The magnetization curve of the spin-3/2 XXZ bond-alternating chain with biquadratic exchange

Each cell n ∈ ℤ has spins aₙ and bₙ of length 3/2 (ħ = 1), and

H = H₀ − h Sᶻ_total, with H₀ = Σₙ [aˣₙbˣₙ + aʸₙbʸₙ + 2 aᶻₙbᶻₙ + 0.5 (bˣₙaˣₙ₊₁ + bʸₙaʸₙ₊₁) + bᶻₙaᶻₙ₊₁ − 0.2 (aₙ·bₙ)²].

Bound M, the ground state's Sᶻ per cell, for h ≥ 0.

Bounds on energies, M and h are rounded outwards (lower ones down, upper ones up). Widths come from the printed bounds.

Let e(h) be the ground-state energy per cell. At h = 3.5, the translates of

K = 0.5 (aˣ₁bˣ₁ + aʸ₁bʸ₁) + 0.5 (aˣ₂bˣ₂ + aʸ₂bʸ₂) + aᶻ₁bᶻ₁ + aᶻ₂bᶻ₂ + 0.5 (bˣ₁aˣ₂ + bʸ₁aʸ₂) + bᶻ₁aᶻ₂ − 0.1 (a₁·b₁)² − 0.1 (a₂·b₂)² − 1.5 aᶻ₁ − 2 aᶻ₂ − 2 bᶻ₁ − 1.5 bᶻ₂

add up to H. The lowest sectors of K begin at −9.2611 for total Sᶻ = 0 (44 states), −9.216 for 1 (40), −9.034 for 2 (31) and −8.881 for 3 (20). So e(3.5) ≥ −9.262.

Below, L ≤ e comes in the same way from clusters of up to five spins, with the best added operator that cancels between translates. These are separate certificates, which are not printed, and L(3.5) = −9.122 improves on the bound from K. A matrix-product state with ⟨H₀⟩ ≤ ε and magnetization m (both rounded safely) gives e ≤ U = ε − hm, rounded up. Reversing all spins shows that M ≥ 0 for h > 0. A ground state at h is a trial state at h′, so (h′ − h)M ≤ U(h) − L(h′), and the best h′ on each side gives the last column. A cluster certificate proves M = 3 for h > 5.948.

h | ε | m | U | L | proved M
0 | −9.1011 | 0 | −9.1011 | −9.12 | within ±0.0060
0.5 | −9.1011 | 0 | −9.1011 | −9.12 | 0 to 0.0070
1 | −9.1011 | 0 | −9.1011 | −9.12 | 0 to 0.0084
1.5 | −9.1011 | 0 | −9.1011 | −9.12 | 0 to 0.011
2 | −9.1011 | 0 | −9.1011 | −9.12 | 0 to 0.014
2.5 | −9.1011 | 0 | −9.1011 | −9.12 | 0 to 0.021
3 | −9.1011 | 0 | −9.1011 | −9.121 | 0 to 0.042
3.5 | −9.1011 | 0 | −9.1011 | −9.122 | 0 to 0.30
4 | −6.3569 | 0.7019 | −9.1645 | −9.24701 | 0.08 to 1.07
4.5 | −4.7658 | 1.0774 | −9.6141 | −9.697 | 0.73 to 1.40
5 | −2.8626 | 1.4775 | −10.2501 | −10.314 | 1.10 to 1.81
5.5 | −0.4926 | 1.9284 | −11.0988 | −11.151 | 1.56 to 2.33
6 | 5.7375 | 3 | −12.2625 | −12.2625 | 3

The trial energy −9.1011 exceeds L(3.5) by at most 0.0209, so M ≤ 0.0209/(3.5 − h) below 3.5. For 0 < h ≤ 2.625, this keeps M within 0 to 0.024. The trial state at h = 0 has, averaged over n, ⟨aˣₙbˣₙ + aʸₙbʸₙ⟩ = −1.101, ⟨aᶻₙbᶻₙ⟩ = −1.985, ⟨bˣₙaˣₙ₊₁ + bʸₙaʸₙ₊₁⟩ = −0.279, ⟨bᶻₙaᶻₙ₊₁⟩ = −1.814 and ⟨(aₙ·bₙ)²⟩ = 10.377.

At h = 2, the rows 0 and 3.5 give (−9.12 + 9.1011)/2 ≤ M ≤ (−9.1011 + 9.122)/1.5. That interval depends on the cluster (a run of sites in the order a₁, b₁, a₂, …) as follows. The row a₁…b₂ beats the −9.262 of K on the same cluster, because K has only simple weights and no other added operator.

best of up to three clusters of each length, by the sum of both L | L(0) | L(3.5) | M(2) | width, as a part of saturation | time
a₁b₁a₂ | −9.246 | −9.688 | 0 to 0.40 | 13% | 0.2 s
a₁…b₂ | −9.207 | −9.214 | 0 to 0.076 | 2.5% | 0.5 s
first table (up to 5 spins) | −9.12 | −9.122 | 0 to 0.014 | 0.47% | 5 s

The rounded table can't prove an exactly flat plateau, but it limits how wide one can be. A state of magnetization M has ⟨H₀⟩ ≥ L + hM for every row of the first table. To be a ground state it must lie at or below every trial energy, which is possible only between the fields listed here for chosen values of M.

M | ⟨H₀⟩ ≥ | lowest h | highest h
0 | −9.12 | 0 | (−6.3569 + 9.12)/0.7019 ≤ 3.94
1 | −5.197 | (−5.197 + 9.1011)/1 ≥ 3.90 | (−2.8626 + 5.197)/(1.4775 − 1) ≤ 4.89
2 | −0.151 | (−0.151 + 2.8626)/(2 − 1.4775) ≥ 5.18 | (5.7375 + 0.151)/(3 − 2) ≤ 5.89